Casimir inequalities for a spin-(1, ½, ½) Heisenberg strip with three sites, five squares and one pendant spin per cell

Each cell n ∈ ℤ has spins aₙ, bₙ and cₙ of lengths 1, ½ and ½ (ħ = 1), and

H = Σₙ [2 (aₙ·bₙ + aₙ·cₙ + cₙ·aₙ₊₂ + aₙ·aₙ₊₁) + cₙ·cₙ₊₁].

Bound the ground-state energy per cell, e, in exact rationals by adding angular momenta.

Bounds and percentage ranges are rounded outwards (lower ends down, upper ends up), but a fraction's decimal after ≈ is rounded to the nearest. The gap and percentages come from the printed bounds.

Averaged over n, let x = ⟨aₙ·bₙ⟩, y = ⟨aₙ·cₙ + cₙ·aₙ₊₂⟩/2, z = ⟨aₙ·aₙ₊₁⟩ and u = ⟨cₙ·cₙ₊₁⟩, so that e = 2x + 4y + 2z + u. A block here is two groups of spins, with one coupling inside each and one between them. The pairs in a group of total length A add up to [A(A + 1) − Σs(s + 1)]/2, and groups of lengths A ≥ B have a scalar product in [−B(A + 1), AB]. A block's lowest level, averaged over its images under the lattice's symmetries, is a linear inequality on the means, and a linear program combines these.

Single bonds give x ≥ −1, y ≥ −1, z ≥ −2 and u ≥ −3/4, so e ≥ −2 − 4 − 4 − 3/4 = −43/4 = −10.75.

Blocks of three spins:
- c₁·(a₁ + a₃) ≥ −½×(2 + 1), so y ≥ −3/4 (the last optimum had −1).
- c₂·(c₁ + a₂) ≥ −½×(3/2 + 1), so y + u ≥ −5/4 (was −7/4).
- a₂·(a₁ + a₃) ≥ −1×(2 + 1), so z ≥ −3/2 (was −2).
Then e = 2x + 3y + (y + u) + 2z ≥ −2 − 9/4 − 5/4 − 3 = −17/2 = −8.5. An optimal point is x = −1, y = −3/4, z = −3/2, u = −1/2.

Blocks of four spins:
- a₂·(a₁ + b₂ + a₃) ≥ −1×(5/2 + 1), so x + 2z ≥ −7/2 (was −4).
- c₁·(a₁ + c₂ + a₃) ≥ −½×(5/2 + 1), so 2y + u ≥ −7/4 (was −2).
Then e = x + (x + 2z) + 2y + (2y + u) ≥ −1 − 7/2 − 3/2 − 7/4 = −31/4 = −7.75. An optimal point is x = −1, y = −3/4, z = −5/4, u = −1/4.

Blocks of five spins:
- a₂·(a₁ + b₂ + c₂ + a₃) ≥ −1×(3 + 1), so x + y + 2z ≥ −4 (was −17/4).
- a₃·(c₁ + a₂ + b₃ + c₃) ≥ −1×(5/2 + 1), so x + 2y + z ≥ −7/2 (was −15/4).
- c₂·(c₁ + a₂ + c₃ + a₄) ≥ −½×(3 + 1), so y + u ≥ −1.
Then e = (1/3)x + (1/3)(x + y + 2z) + (4/3)(x + 2y + z) + (y + u) ≥ −1/3 − 4/3 − 14/3 − 1 = −22/3 ≈ −7.3333. An optimal point is x = −1, y = −2/3, z = −7/6, u = −1/3.

Blocks of six spins:
- a₃·(c₁ + a₂ + b₃ + c₃ + a₄) ≥ −1×(7/2 + 1), so x + 2y + 2z ≥ −9/2 (was −14/3).
Then e = (1/2)x + (x + 2y + z) + (1/2)(x + 2y + 2z) + (y + u) ≥ −1/2 − 7/2 − 9/4 − 1 = −29/4 = −7.25. An optimal point is x = −1, y = −3/4, z = −1, u = −1/4.

All two-group blocks of up to six among nine consecutive spins (ordered a₁, b₁, c₁, a₂, …), with 18 unknowns, stay at −29/4.

From above, take products of blocks in which two groups at full length are coupled to their least total spin. The projection theorem gives the moments, and a bond between blocks has their product. Periods of 1, 2 and 3 cells were searched.
- Single spins, repeated every two cells: point a₁, b₂, c₂ up and b₁, c₁, a₂ down. Then x = −1/2, y = −1/2, z = −1 and u = −1/4, so e ≤ −21/4 = −5.25.
- Pairs: nothing lower was found.
- Up to five spins: nothing lower was found.

Numerically, locally translation-invariant density matrices on 9 spins certify e ≥ −6.761 (0.7 s for the best cluster tried), and a matrix-product state of bond dimension 32 certifies e ≤ −6.497 (1 s). The gap between the rational bounds −29/4 and −21/4 is 2.00, about 31% of |e| ≈ 6.497. By the numerical bounds, the rational lower bound's own error is 24 to 38% of that gap.

The matrix-product state has x = −0.744, y = −0.621, z = −1.119 and u = −0.287 (uncertified). Its excess over −29/4, which includes its own error, is the sum of each inequality's slack times its multiplier:

inequality | slack | multiplier | product
x ≥ −1 | 0.256 | 1/2 | 0.128
x + 2y + z ≥ −7/2 | 0.395 | 1 | 0.395
x + 2y + 2z ≥ −9/2 | 0.276 | 1/2 | 0.138
y + u ≥ −1 | 0.092 | 1 | 0.092

These products, from the rounded means, add up to 0.753.

With coupling J on the u bonds, e = 2x + 4y + 2z + Ju. Other blocks then matter too:
- c₂·(c₁ + c₃) ≥ −½×(1 + 1), so u ≥ −1/2.

J | optimal x, y, z, u | e ≥
0 to 2 | −1, −3/4, −1, −1/4 | −7 − (1/4)J
2 to 8 | −1, −1/2, −5/4, −1/2 | −13/2 − (1/2)J